OH⁸⁺ at a bond length of 0.25: bounding the mean inverse distance from the nucleus of charge 1 from both sides by a moment bootstrap

An electron moves around two fixed nuclei on the z axis: A, of charge 8, at z = −0.125, and B, of charge 1, at z = 0.125. Its distances are a from A and b from B. E is the ground-state energy. In atomic units, without the constant Coulomb energy between A and B,
  H = −∇²/2 + V, with V = −8/a − 1/b.
Take it as known from a trial state that E ≤ −35.8536. The trial state's other means are not bounds, however. The task is to bound the mean inverse distance from the nucleus of charge 1 in the exact state, without a basis set.

Use the prolate spheroidal coordinates λ = 4(a + b) and μ = 4(a − b), and let p = λ² − μ², so that λ ≥ 1, −1 ≤ μ ≤ 1 and V = 56μ/p − 72λ/p. The lowest state is unique and has no nodes, so it is a function of λ and μ. With Δ = ∇²,
  |∇λ|² = 64(λ² − 1)/p, |∇μ|² = 64(1 − μ²)/p, ∇λ·∇μ = 0, Δλ = 128λ/p, Δμ = −128μ/p.
The quantity to bound is the mean of O = 8λ/p + 8μ/p. In the trial state, which comes from a large variational calculation, this mean is about 3.93 (computed).

Let ψ be the lowest state, ⟨X⟩ the mean of X with weight |ψ|², and g = ∇ ln ψ. For any function f, ⟨f(H − E)⟩ = 0, which after integrating by parts reads
  ⟨f|g|²/2 + f(V − E) − Δf/4⟩ = 0.
For any vector field Y, integrating by parts gives
  ⟨Y·g + div Y/2⟩ = 0,
where div(h∇v) = ∇h·∇v + hΔv. Here Y and ∇f must stay bounded near the charges, have no jumps, and grow at most like a power, so that no boundary term is left. The bootstrap keeps a few of these identities, forgets that they come from a wave function, and allows any probability distribution of the configuration and of g that satisfies them. The bound is the most extreme mean of any allowed distribution. An identity that this distribution already satisfies can't improve it alone. One that it violates may not either, if other distributions tie with it. To prove a bound, add the identities with multipliers, so that f and Y become sums. Completing the square in g gives
  ⟨f(V − E) − Δf/4 + div Y/2 − |Y|²/(2f)⟩ ≤ 0, provided that f ≥ 0.
As f ≥ 0, this stays true with E raised to −35.8536. Call the function in these brackets U. Then if O + U ≥ C everywhere, ⟨O⟩ ≥ C, and if O − U ≤ C everywhere, ⟨O⟩ ≤ C. “Proved” means that this was verified rigorously for all configurations by Bernstein subdivision. Proved bounds are rounded outwards. Limits are for ε → 0⁺, and a vanishing probability can still add to a mean that is large there. The distributions are rounded, so they meet even the kept identities only to within about 3% of their terms.

Each round scans a list of 26 simple identities for single additions, taking each f with its matching Y. It also looks for groups, by adding all the identities up to some degree and, if they gain, dropping the least useful in turn. It sets aside additions that gain too little, are numerically doubtful, or would bring more than 6 new identities or 14 in all. Of the rest it keeps the one with the largest estimate of ln(old gap/new gap)/(n + 1), even if another has a better bound. Here n is the number of identities added, and the gap is to the trial state's mean of O. Any other additions shown are picked afterwards, and only if their bounds are worse and don't nearly tie. The tests on the distributions also come afterwards, and play no part in the choice.

First the lower bound. Start with (1) and (2):
  (1) f = 1: ⟨|g|²⟩/2 + 56⟨μ/p⟩ − 72⟨λ/p⟩ − E = 0.
  (2) Y = ∇λ: ⟨∇λ·g⟩ + 64⟨λ/p⟩ = 0.
These alone give nothing beyond the range of O itself (computed).

Round 1. Some of the candidate identities:
  (3) Y = μ∇λ: ⟨μ∇λ·g⟩ + 64⟨λμ/p⟩ = 0.
  (4) f = μ: ⟨μ|g|²⟩/2 + 32⟨μ/p⟩ − 72⟨λμ/p⟩ + 56⟨μ²/p⟩ − E⟨μ⟩ = 0.
  (5) Y = ∇μ: ⟨∇μ·g⟩ − 64⟨μ/p⟩ = 0.
Adding identities to those kept so far would give (computed):
  (3): no gain (meaning under about 1% of what is left to gain)
  (3) and (4): no gain
  (5): ⟨O⟩ ≥ 3.85
Keep (5). With f = 1 and Y = ∇λ + ∇μ, ⟨O⟩ ≥ 3.853 is proved.
The allowed distribution with the smallest ⟨O⟩ is about this one (computed), which no wave function has:
  probability 0.66 at λ = 3, μ = 0 (in the midplane), with g = −∇λ − ∇μ
  probability 0.19 at λ = 1, μ = 0 (between A and B, in the midplane), with g = −∇λ − ∇μ
  probability 0.15 at λ = 3, μ = 1 (on the axis, 0.25 from B), with g = −∇λ − ∇μ
  probability 0.56ε at λ = 1, μ = ε − 1 (at A), with g = −∇λ − ∇μ

Round 2. Some of the candidate identities, tested on this distribution with E = −35.8536:
  (6) Y = λ∇μ: ⟨λ∇μ·g⟩ − 64⟨λμ/p⟩ = 0.
    Here the left side is −26.2 + 14.3 ≈ −11.9.
  (4) as above.
    Here the left side is 4.8 − 8.4 + 16.1 + 16.7 + 5.4 ≈ 34.6.
  (3) as above.
    Here the left side is −9.6 − 14.3 ≈ −23.9.
  (7) Y = μ∇μ: ⟨μ∇μ·g⟩ + 32⟨1/p⟩ − 96⟨μ²/p⟩ = 0.
    Here the left side is 0 + 18.0 − 28.7 ≈ −10.7.
  (8) f = λ: ⟨λ|g|²⟩/2 − 32⟨λ/p⟩ − 72⟨λ²/p⟩ + 56⟨λμ/p⟩ − E⟨λ⟩ = 0.
    Here the left side is 83.8 − 23.9 − 93.5 − 12.5 + 93.9 ≈ 47.8.
  (9) Y = λ∇λ: ⟨λ∇λ·g⟩ + 96⟨λ²/p⟩ − 32⟨1/p⟩ = 0.
    Here the left side is −141 + 125 − 18 ≈ −34.
  (10) Y = λμ∇μ: ⟨λμ∇μ·g⟩ + 32⟨λ/p⟩ − 96⟨λμ²/p⟩ = 0.
    Here the left side is 0 + 23.9 − 32.3 ≈ −8.4.
Adding identities to those kept so far would give (computed):
  (6): no gain
  (7): no gain
  (3), (4), (6), (7), (8) and (9): ⟨O⟩ ≥ 3.910
  (10): no gain
Keep (3), (4), (6), (7), (8) and (9). Leaving one of them out would give, for example (computed):
  (3), (4), (7), (8) and (9) alone: ⟨O⟩ ≥ 3.856
  (3), (4), (6), (7) and (8) alone: ⟨O⟩ ≥ 3.857
With f = 1.02552 + 0.07747λ − 0.0902μ and Y = (1.06003 + 0.082λ − 0.097μ)∇λ + (0.966 + 0.08λ − 0.095μ)∇μ, ⟨O⟩ ≥ 3.909 is proved.
The allowed distribution with the smallest ⟨O⟩ is about this one (computed), which no wave function has:
  probability 0.405 at λ = 1.74, μ = 0.06 (0.21 from B), with g = −1.04∇λ − 0.952∇μ
  probability 0.31 at λ = 2.23, μ = −1 (on the axis, 0.15 from A), with g = −1.04∇λ − 0.962∇μ
  probability 0.14 at λ = 1.26, μ = −0.62 (0.080 from A), with g = −1.04∇λ − 0.955∇μ
  probability 0.11 at λ = 1.15, μ = −0.77 (0.048 from A), with g = −1.04∇λ − 0.955∇μ
  probability 0.035 at λ = 1.85, μ = 0.24 (0.20 from B), with g = −1.04∇λ − 0.951∇μ
  probability 0.16ε at λ = 1/ε + 1, μ = 1 (far away, on the axis, on the side of B), with g = −1.06∇λ − 1.03∇μ

Round 3. Some of the candidate identities, tested on this distribution with E = −35.8536:
  (11) Y = μ²∇λ: ⟨μ²∇λ·g⟩ + 64⟨λμ²/p⟩ = 0.
    Here the left side is −24.5 + 21.4 ≈ −3.1.
  (12) f = λμ: ⟨λμ|g|²⟩/2 + 56⟨λμ²/p⟩ − 72⟨λ²μ/p⟩ − E⟨λμ⟩ = 0.
    Here the left side is −22.8 + 18.8 + 44.9 − 24.4 ≈ 16.5.
  (13) Y = λμ∇λ: ⟨λμ∇λ·g⟩ + 96⟨λ²μ/p⟩ − 32⟨μ/p⟩ = 0.
    Here the left side is 38.9 − 59.8 + 8.2 ≈ −12.7.
  (14) Y = λ²∇μ: ⟨λ²∇μ·g⟩ − 64⟨λ²μ/p⟩ = 0.
    Here the left side is −38.6 + 39.9 ≈ 1.3.
Adding identities to those kept so far would give (computed):
  (11): ⟨O⟩ ≥ 3.9145
  (12) and (13): ⟨O⟩ ≥ 3.9120
  (14): ⟨O⟩ ≥ 3.9140
Keep (11). With f = 1.0241 + 0.08928λ − 0.0874μ and Y = (1.0644 + 0.0945λ − 0.095μ − 0.002μ²)∇λ + (0.9677 + 0.09λ − 0.093μ)∇μ, ⟨O⟩ ≥ 3.914 is proved.
The allowed distribution with the smallest ⟨O⟩ is about this one (computed), which no wave function has:
  probability 0.288 at λ = 2.24, μ = −0.6 (0.21 from A), with g = −1.04∇λ − 0.96∇μ
  probability 0.31 at λ = 1.59, μ = 0.11 (0.19 from B), with g = −1.04∇λ − 0.952∇μ
  probability 0.31 at λ = 1.59, μ = −0.91 (0.085 from A), with g = −1.04∇λ − 0.96∇μ
  probability 0.092 at λ = 1, μ = −0.6 (between A and B, 0.050 from A), with g = −1.04∇λ − 0.955∇μ
  probability 0.17ε at λ = 1/ε + 1, μ = 1 (far away, on the axis, on the side of B), with g = −1.06∇λ − 1.01∇μ

Round 4. Some of the candidate identities, tested on this distribution with E = −35.8536:
  (15) f = λ²: ⟨λ²|g|²⟩/2 + 32⟨1/p⟩ − 96⟨λ²/p⟩ − 72⟨λ³/p⟩ + 56⟨λ²μ/p⟩ − E⟨λ²⟩ = 0.
    Here the left side tends to +∞.
  (16) f = μ²: ⟨μ²|g|²⟩/2 − 32⟨1/p⟩ + 96⟨μ²/p⟩ − 72⟨λμ²/p⟩ + 56⟨μ³/p⟩ − E⟨μ²⟩ = 0.
    Here the left side is 13.4 − 16.4 + 21.7 − 24.8 − 10.2 + 14.2 ≈ −2.1.
  (12) as above.
    Here the left side is −22.2 + 19.3 + 47.4 − 23.9 ≈ 20.6.
  (13) as above.
    Here the left side is 35.3 − 63.1 + 8.8 ≈ −19.0.
Adding identities to those kept so far would give (computed):
  (15): ⟨O⟩ ≥ 3.9189
  (16): ⟨O⟩ ≥ 3.9162
  (12) and (13): ⟨O⟩ ≥ 3.9149
Keep (15). With f = 1.13257 + 0.0677λ − 0.1258μ + 0.0004λ² and Y = (1.16337 + 0.0748λ − 0.1336μ − 0.0012μ²)∇λ + (1.05 + 0.07λ − 0.134μ)∇μ, ⟨O⟩ ≥ 3.9184 is proved.

Now the upper bound. Start with (1) and (2).
With f = 0.143 and Y = 0.286∇λ, ⟨O⟩ ≤ 13.2 is proved.
The allowed distribution with the largest ⟨O⟩ is about this one (computed), which no wave function has:
  probability 1 at λ = 3, μ = 1 (on the axis, 0.25 from B), with g = −2∇λ
  probability 2.1ε at λ = 1, μ = ε − 1 (at A), with g = −2∇λ
  probability 1.1ε at λ = 1 + ε, μ = 1 (at B), with g = −2∇λ

Round 1. Some of the candidate identities, tested on this distribution with E = −35.8536:
  (4) as above.
    Here the left side is 128 − 12 + 9 + 97 + 36 ≈ 258.
  (3) as above.
    Here the left side is −128 − 8 ≈ −136.
  (15) as above.
    Here the left side is 1150 + 60 − 260 − 360 + 40 + 320 ≈ 950.
  (17) Y = λ²∇λ: ⟨λ²∇λ·g⟩ + 128⟨λ³/p⟩ − 64⟨λ/p⟩ = 0.
    Here the left side is −1150 + 640 − 130 ≈ −640.
  (8) as above.
    Here the left side is 384 − 63 − 196 − 7 + 108 ≈ 226.
  (9) as above.
    Here the left side is −384 + 262 − 55 ≈ −177.
  (7) as above.
    Here the left side is 0 + 55 − 166 ≈ −111.
  (6) as above.
    Here the left side is 0 + 8.00 ≈ 8.00.
Adding identities to those kept so far would give (computed):
  (3) and (4): ⟨O⟩ ≤ 9.6
  (15) and (17): no gain
  (8) and (9): no gain
  (7): ⟨O⟩ ≤ 5.3
  (6): no gain
Keep (7). With f = 0.143 and Y = 0.19∇λ − 0.11μ∇μ, ⟨O⟩ ≤ 5.36 is proved.
The allowed distribution with the largest ⟨O⟩ is about this one (computed), which no wave function has:
  probability 0.77 at λ = 1.43, μ = −0.68 (0.094 from A), with g = −1.33∇λ − 0.523∇μ
  probability 0.23 at λ = 1.44, μ = 0.68 (0.095 from B), with g = −1.33∇λ + 0.523∇μ

Round 2. Some of the candidate identities, tested on this distribution with E = −35.8536:
  (18) Y = μ²∇μ: ⟨μ²∇μ·g⟩ + 64⟨μ/p⟩ − 128⟨μ³/p⟩ = 0.
    Here the left side is −2.9 − 15.0 + 13.8 ≈ −4.1.
  (5) as above.
    Here the left side is −6.2 + 15.0 ≈ 8.8.
  (8) as above.
    Here the left side is 57.9 − 28.8 − 93.0 − 18.7 + 51.4 ≈ −31.2.
  (9) as above.
    Here the left side is −81 + 124 − 20 ≈ 23.
Adding identities to those kept so far would give (computed):
  (18): ⟨O⟩ ≤ 5.30
  (5): ⟨O⟩ ≤ 5.03
  (8) and (9): no gain
  (5) and (18): ⟨O⟩ ≤ 4.49
Keep (5) and (18). With f = 0.435 and Y = 0.49∇λ + (0.3 − 0.14μ − 0.045μ²)∇μ, ⟨O⟩ ≤ 4.52 is proved.
The allowed distribution with the largest ⟨O⟩ is about this one (computed), which no wave function has:
  probability 0.742 at λ = 1.55, μ = −0.35 (0.15 from A), with g = −1.13∇λ − 0.79∇μ
  probability 0.21 at λ = 1.55, μ = −1 (on the axis, 0.069 from A), with g = −1.13∇λ − 0.908∇μ
  probability 0.048 at λ = 1.55, μ = 1 (on the axis, 0.069 from B), with g = −1.13∇λ − 0.26∇μ

Round 3. Some of the candidate identities, tested on this distribution with E = −35.8536:
  (8) as above.
    Here the left side is 54.1 − 25.3 − 88.1 − 19.9 + 55.6 ≈ −23.6.
  (15) as above.
    Here the left side is 84 + 16 − 117 − 137 − 31 + 86 ≈ −99.
  (10) as above.
    Here the left side is 7.8 + 25.3 − 33.3 ≈ −0.2.
  (6) as above.
    Here the left side is −22.4 + 22.8 ≈ 0.4.
  (4) as above.
    Here the left side is −15.1 − 7.3 + 25.6 + 12.5 − 15.1 ≈ 0.6.
  (3) as above.
    Here the left side is 23.3 − 22.8 ≈ 0.5.
Adding identities to those kept so far would give (computed):
  (10): no gain
  (6): no gain
  (6), (8) and (15): ⟨O⟩ ≤ 4.18
  (3) and (4): ⟨O⟩ ≤ 4.43
Keep (6), (8) and (15). Leaving one of them out would give, for example (computed):
  (8) and (15) alone: ⟨O⟩ ≤ 4.25
  (6) and (8) alone: no gain
With f = 0.6696 − 0.03λ + 0.004λ² and Y = 0.6821∇λ + (0.5 − 0.013λ − 0.1573μ − 0.05μ²)∇μ, ⟨O⟩ ≤ 4.2 is proved.
The allowed distribution with the largest ⟨O⟩ is about this one (computed), which no wave function has:
  probability 0.663 at λ = 1.46, μ = −0.37 (0.14 from A), with g = −1.08∇λ − 0.839∇μ
  probability 0.24 at λ = 3.14, μ = −1 (on the axis, 0.27 from A), with g = −1.11∇λ − 0.921∇μ
  probability 0.038 at λ = 2.8, μ = −0.4 (0.30 from A), with g = −1.11∇λ − 0.84∇μ
  probability 0.032 at λ = 1.4, μ = 1 (on the axis, 0.050 from B), with g = −1.07∇λ − 0.432∇μ
  probability 0.027 at λ = 1.1, μ = −1 (on the axis, 0.013 from A), with g = −1.06∇λ − 0.924∇μ

Round 4. Some of the candidate identities, tested on this distribution with E = −35.8536:
  (12) as above.
    Here the left side is −41.8 + 19.1 + 45.7 − 40.8 ≈ −17.8.
  (13) as above.
    Here the left side is 69.2 − 61.0 + 7.9 ≈ 16.1.
  (10) as above.
    Here the left side is 8.6 + 24.7 − 32.8 ≈ 0.5.
  (19) f = μ³: ⟨μ³|g|²⟩/2 − 96⟨μ/p⟩ + 192⟨μ³/p⟩ − 72⟨λμ³/p⟩ + 56⟨μ⁴/p⟩ − E⟨μ³⟩ = 0.
    Here the left side is −10.4 + 23.7 − 26.8 + 14.8 + 10.9 − 9.7 ≈ 2.5.
  (9) as above.
    Here the left side is −103 + 119 − 17 ≈ −1.
  (4) as above.
    Here the left side is −17.4 − 7.9 + 26.3 + 13.2 − 17.8 ≈ −3.6.
  (3) as above.
    Here the left side is 27.3 − 23.4 ≈ 3.9.
  (20) Y = μ³∇λ: ⟨μ³∇λ·g⟩ + 64⟨λμ³/p⟩ = 0.
    Here the left side is 18.2 − 13.1 ≈ 5.1.
Adding identities to those kept so far would give (computed):
  (12) and (13): ⟨O⟩ ≤ 4.170
  (10): no gain
  (9): ⟨O⟩ ≤ 4.158
  (3) and (4): ⟨O⟩ ≤ 4.158
  (19) and (20): ⟨O⟩ ≤ 4.057
Keep (19) and (20). Leaving one of them out would give, for example (computed):
  (19) alone: ⟨O⟩ ≤ 4.163
  (20) alone: ⟨O⟩ ≤ 4.175
With f = 1.3693 − 0.044λ + 0.006λ² + 0.023μ³ and Y = (1.3827 + 0.026μ³)∇λ + (1.15 − 0.024λ − 0.208μ − 0.053μ²)∇μ, ⟨O⟩ ≤ 4.062 is proved.

Together, 3.9184 ≤ ⟨O⟩ ≤ 4.062.